Borromean windows of AAABB and its parts, in two-Yukawa wells

Particles move in the three-dimensional continuum at zero total momentum, with H = Σkᵢpᵢ² + gΣxᵢⱼ v(rᵢⱼ), p = −i∇ and v(r) = 2.5 exp(−2r)/r − exp(−r)/r. Here k = ħ²/2m is 1 for A and 1 for B, and x is 0.5 for AA, 1 for AB and 1 for BB. Like particles are bosons. For AAA, AAB, ABB, AAAB, AABB and AAABB, numbered as written, bound the critical g above which H has negative spectrum. Which can be bound while none of their parts is?

Bounds are rounded outwards (lower ones down, upper ones up), which can only narrow a proved window. The table's ratios come from the printed bounds, and are also rounded outwards.

Counting nodes at zero energy shows that p² + gv first binds at g₀ ∈ [7.5426, 7.5427]. So a pair binds at g₀(kᵢ + kⱼ)/x, which is in [30.170, 30.171] for AA, [15.085, 15.086] for AB and [15.085, 15.086] for BB.
If the kinetic energy T is at least Σaᵢⱼpᵢⱼ², with each pᵢⱼ conjugate to rᵢⱼ, then H ≥ 0 for g ≤ g₀ min(a/x). The naive shares (kᵢ + kⱼ)/(number of bodies − 1) drop each pair's overall motion, and Hall and Post's (kᵢ + kⱼ)(mᵢ + mⱼ)/Σm do not. Better still, take a simplex with squared edges Dᵢⱼ, put (Dⱼₗ − Dᵢₗ)/2Dᵢⱼ of each spectator's pₗ into pᵢⱼ, match T whenever pᵢ = −pⱼ and the rest vanish, and tune D until a is nearly proportional to x. Shares and their equations are exact rationals, used unrounded, and decimals of a/x are rounded down. In the other direction, a trial state has negative energy above g = ⟨T⟩/⟨−Σxv⟩.

AAA. For AA, the naive a/x = 2 gives 15.085, and Hall and Post's 8/3 gives 20.113.

AAB. For AA and AB, the naive a/x = (2, 1) gives 7.542, and Hall and Post's (8/3, 4/3) gives 10.056. Edges D₁₂ = 26 and D₁₃ = 21 give p₁₂ = (p₁ − p₂)/2 and p₁₃ = (p₁ − p₃)/2 − (5/42)p₂. Matching needs
a₁₂ + (338/441) a₁₃ = 2
(1/4) a₁₂ + (505/441) a₁₃ = 2
so T = (668/841) p₁₂² + (1323/841) (p₁₃² + p₂₃²). Now a/x ≥ (1.588, 1.573), and nothing binds up to 11.864.

ABB. For AB and BB, the naive a/x = (1, 1) gives 7.542, and Hall and Post's (4/3, 4/3) gives 10.056. Edges D₁₂ = 1 and D₂₃ = 1 give p₁₂ = (p₁ − p₂)/2 and p₂₃ = (p₂ − p₃)/2. Matching needs
(5/4) a₁₂ + (1/4) a₂₃ = 2
(1/2) a₁₂ + a₂₃ = 2
so T = (4/3) (p₁₂² + p₁₃²) + (4/3) p₂₃². Now a/x ≥ (4/3, 4/3), and nothing binds up to 10.056.

AAAB. For AA and AB, the naive a/x = (4/3, 2/3) gives 5.028, and Hall and Post's (2, 1) gives 7.542. Edges D₁₂ = 5 and D₁₄ = 4 give p₁₂ = (p₁ − p₂)/2 and p₁₄ = (p₁ − p₄)/2 − (1/8)(p₂ + p₃). Matching needs
(3/2) a₁₂ + (25/32) a₁₄ = 2
(1/2) a₁₂ + (41/32) a₁₄ = 2
so T = (32/49) (p₁₂² + p₁₃² + p₂₃²) + (64/49) (p₁₄² + p₂₄² + p₃₄²). Now a/x ≥ (64/49, 64/49), and nothing binds up to 9.851.

AABB. For AA, AB and BB, the naive a/x = (4/3, 2/3, 2/3) gives 5.028, and Hall and Post's (2, 1, 1) gives 7.542. Edges D₁₂ = 44, D₁₃ = 38 and D₃₄ = 35 give p₁₂ = (p₁ − p₂)/2, p₁₃ = (p₁ − p₃)/2 − (3/38)p₂ − (3/76)p₄ and p₃₄ = (p₃ − p₄)/2. Matching needs
a₁₂ + 1.3407 a₁₃ ≈ 2
(1/4) a₁₂ + 1.4699 a₁₃ + (1/4) a₃₄ ≈ 2
0.8483 a₁₃ + a₃₄ ≈ 2
so T ≈ 0.5468 p₁₂² + 1.084 (p₁₃² + p₁₄² + p₂₃² + p₂₄²) + 1.081 p₃₄². Now a/x ≥ (1.093, 1.083, 1.080), and nothing binds up to 8.146.

AAABB. For AA, AB and BB, the naive a/x = (1, 1/2, 1/2) gives 3.771, and Hall and Post's (8/5, 4/5, 4/5) gives 6.034. Edges D₁₂ = 64, D₁₄ = 54 and D₄₅ = 47 give p₁₂ = (p₁ − p₂)/2, p₁₄ = (p₁ − p₄)/2 − (5/54)(p₂ + p₃) − (7/108)p₅ and p₄₅ = (p₄ − p₅)/2. Matching needs
(3/2) a₁₂ + 1.4047 a₁₄ ≈ 2
(1/2) a₁₂ + 1.6525 a₁₄ + (1/4) a₄₅ ≈ 2
1.1363 a₁₄ + a₄₅ ≈ 2
so T ≈ 0.4665 (p₁₂² + p₁₃² + p₂₃²) + 0.9257 (p₁₄² + p₁₅² + p₂₄² + p₂₅² + p₃₄² + p₃₅²) + 0.9481 p₄₅². Now a/x ≥ (0.9329, 0.9256, 0.9481), and nothing binds up to 6.981.

Sums of correlated Gaussians (their number and time in brackets) give upper bounds. The last column is the critical g relative to the g at which one of the cluster's pairs first binds, so it is at most 1.
cluster | critical g ≥ | ≤, small basis | ≤, large basis | ratio
AAA | 20.113 | 24.757 (8, 0.3 s) | 24.511 (32, 5.7 s) | [0.666, 0.813]
AAB | 11.864 | 14.399 (8, 0.2 s) | 14.100 (32, 1.5 s) | [0.786, 0.935]
ABB | 10.056 | 12.661 (8, 0.2 s) | 12.262 (32, 1.7 s) | [0.666, 0.813]
AAAB | 9.851 | 13.099 (6, 0.4 s) | 12.712 (28, 8.8 s) | [0.652, 0.843]
AABB | 8.146 | 10.928 (10, 0.5 s) | 10.724 (48, 19 s) | [0.539, 0.711]
AAABB | 6.981 | 9.996 (6, 1.7 s) | 9.637 (28, 35 s) | [0.462, 0.639]
AAA is bound with no bound part for 24.511 < g ≤ 30.170. AAB is bound with no bound part for 14.100 < g ≤ 15.085. ABB is bound with no bound part for 12.262 < g ≤ 15.085. AAAB has negative spectrum before any pair does, but AAB is only excluded up to 11.864, so which of them binds first is undecided. AABB has negative spectrum before any pair does, but ABB is only excluded up to 10.056, so which of them binds first is undecided. AAABB has negative spectrum before any pair does, but AABB is only excluded up to 8.146, so which of them binds first is undecided.